Closed-form bounds for a C₂₄H₁₈ hydrocarbon with four hexagons in the Hubbard model

The molecule is C₂₄H₁₈, with the SMILES C(=C(c1ccccc1)c1ccccc1)c1ccc2ccccc2c1. Its 24 carbons, numbered in that order, have one π orbital each, and the 27 bonds are 1–2–…–8, 9–10–11–12–13–14, 15–16–…–24, 1–15, 2–9, 3–8, 9–14, 15–24 and 18–23. The Hamiltonian is H = −t Σ hᵢⱼ + U Σ nᵢ↑nᵢ↓, where hᵢⱼ = Σσ (c†ᵢσ cⱼσ + h.c.) hops along a bond. Here t = 1 and U = 4, so energies are in units of t.

We bracket E₀, the lowest energy of this finite lattice model with 24 π electrons, from the bond graph and its spectrum. Working figures are rounded, while bounds come from interval arithmetic.

Bounds are rounded outwards (lower ones down, upper ones up), and working figures to the nearest. Gaps and percentages come from the printed bounds.

The graph is bipartite, with the 12 atoms 1, 3, 5, 7, 9, 11, 13, 16, 18, 20, 22 and 24 on one sublattice and 12 on the other, so by Lieb's theorem the ground state has spin 0. Its adjacency matrix A has no zero eigenvalues, and the eigenvalues are ±x, where y = x² solves y¹² − 27y¹¹ + 315y¹⁰ − … + 144 = 0. So x = 2.3939, 2.2769, 2, 1.8014, 1.4942, 1.3146, 1.1101, 1 (three times), 0.6963 and 0.4025. Dropping the repulsion gives E₀ ≥ −2Σx ≥ −32.980.

At half filling the repulsion equals 2Σ(nᵢ − 1)². Give each atom all of its repulsion and half of each hop. Its d neighbours act as one orbital with hopping √d/2, so that star's lowest energy is 1 − √(1 + d). With 18 of degree 2 and six of degree 3, E₀ ≥ −18×0.7321 − 6×1.0000 = −19.1778.

Langer and Mattis's bound splits H − 24 by spin, into two copies of Tσ + Σsᵢ(nᵢσ − ½), where Tσ is one spin's hopping and sᵢ = 2nᵢ,−σ − 1 = ±1 is conserved. With s the diagonal matrix of those signs, each is at least −½tr√(A² + 1 − (As + sA)). Changing sign on one sublattice reverses only the last term, so by concavity it can be dropped:
E₀ ≥ 24 − tr√(A² + 1) ≈ 24 − 2(2.5944 + 2.4868 + 2.2361 + 2.0603 + 1.7980 + 1.6517 + 1.4941 + 3×1.4142 + 1.2185 + 1.0780) = −17.7210, and the certified bound is E₀ ≥ −17.722.

For upper bounds, let the two spins fill the negative levels of −A with opposite staggered potentials ±Δ. At Δ = 1.5, with ω = √(x² + Δ²), each eigenvalue ±x contributes −x²/ω to the hopping energy and Δ/ω to the total staggered moment.

x | eigenvalues | ω | x²/ω | Δ/ω
2.3939 | 2 | 2.8250 | 2.0286 | 0.5310
2.2769 | 2 | 2.7266 | 1.9014 | 0.5501
2.0000 | 2 | 2.5000 | 1.6000 | 0.6000
1.8014 | 2 | 2.3442 | 1.3843 | 0.6399
1.4942 | 2 | 2.1172 | 1.0545 | 0.7085
1.3146 | 2 | 1.9945 | 0.8665 | 0.7521
1.1101 | 2 | 1.8661 | 0.6604 | 0.8038
1.0000 | 6 | 1.8028 | 0.5547 | 0.8320
0.6963 | 2 | 1.6537 | 0.2932 | 0.9071
0.4025 | 2 | 1.5531 | 0.1043 | 0.9658

The hopping energy is −23.1146, and the moment per atom is m = 0.74619. Each atom's double occupancy is (1 − mᵢ²)/4, and uneven moments only lower the total, so this spin-density wave's repulsion is at most 24(1 − m²) ≈ 10.6368, and E₀ ≤ −12.477. A self-consistent unrestricted determinant reaches −12.506, with |n↑ − n↓| = 0.78 (1, 24), 0.77 (4, 8, 10, 14, 16, 17, 19, 22), 0.76 (5, 6, 7, 11, 12, 13, 20, 21), 0.69 (2), 0.68 (3, 9) and 0.67 (15, 18, 23) on the atoms in brackets.

A product of singlets puts the six-electron ground state on the hexagons {3, 4, 5, 6, 7, 8}, {9, 10, 11, 12, 13, 14} and {15, 16, 17, 18, 23, 24} (at most −3.6687 each) and the two-electron one on 1–2, 19–20 and 21–22 (2 − √8 = −0.8284 each). The other six bonds average to zero, so E₀ ≤ −13.491.

With the product of singlets, −17.722 ≤ E₀ ≤ −13.491, a gap of 31% of that state's binding energy from separate atoms. Redoing the closed-form constructions at other U, with Δ retuned (to 0, the free determinant, for U ≤ 2), gives:

U | E₀ ≥ | ≤ spin-density wave | ≤ product of singlets | gap to the best of these
0.5 | −30.153 | −29.979 | −27.122 | 0.58%
1 | −27.658 | −26.979 | −24.487 | 2.5%
2 | −23.522 | −20.979 | −19.936 | 12%
8 | −11.427 | −6.606 | −7.560 | 51%
16 | −6.410 | −3.356 | −3.919 | 64%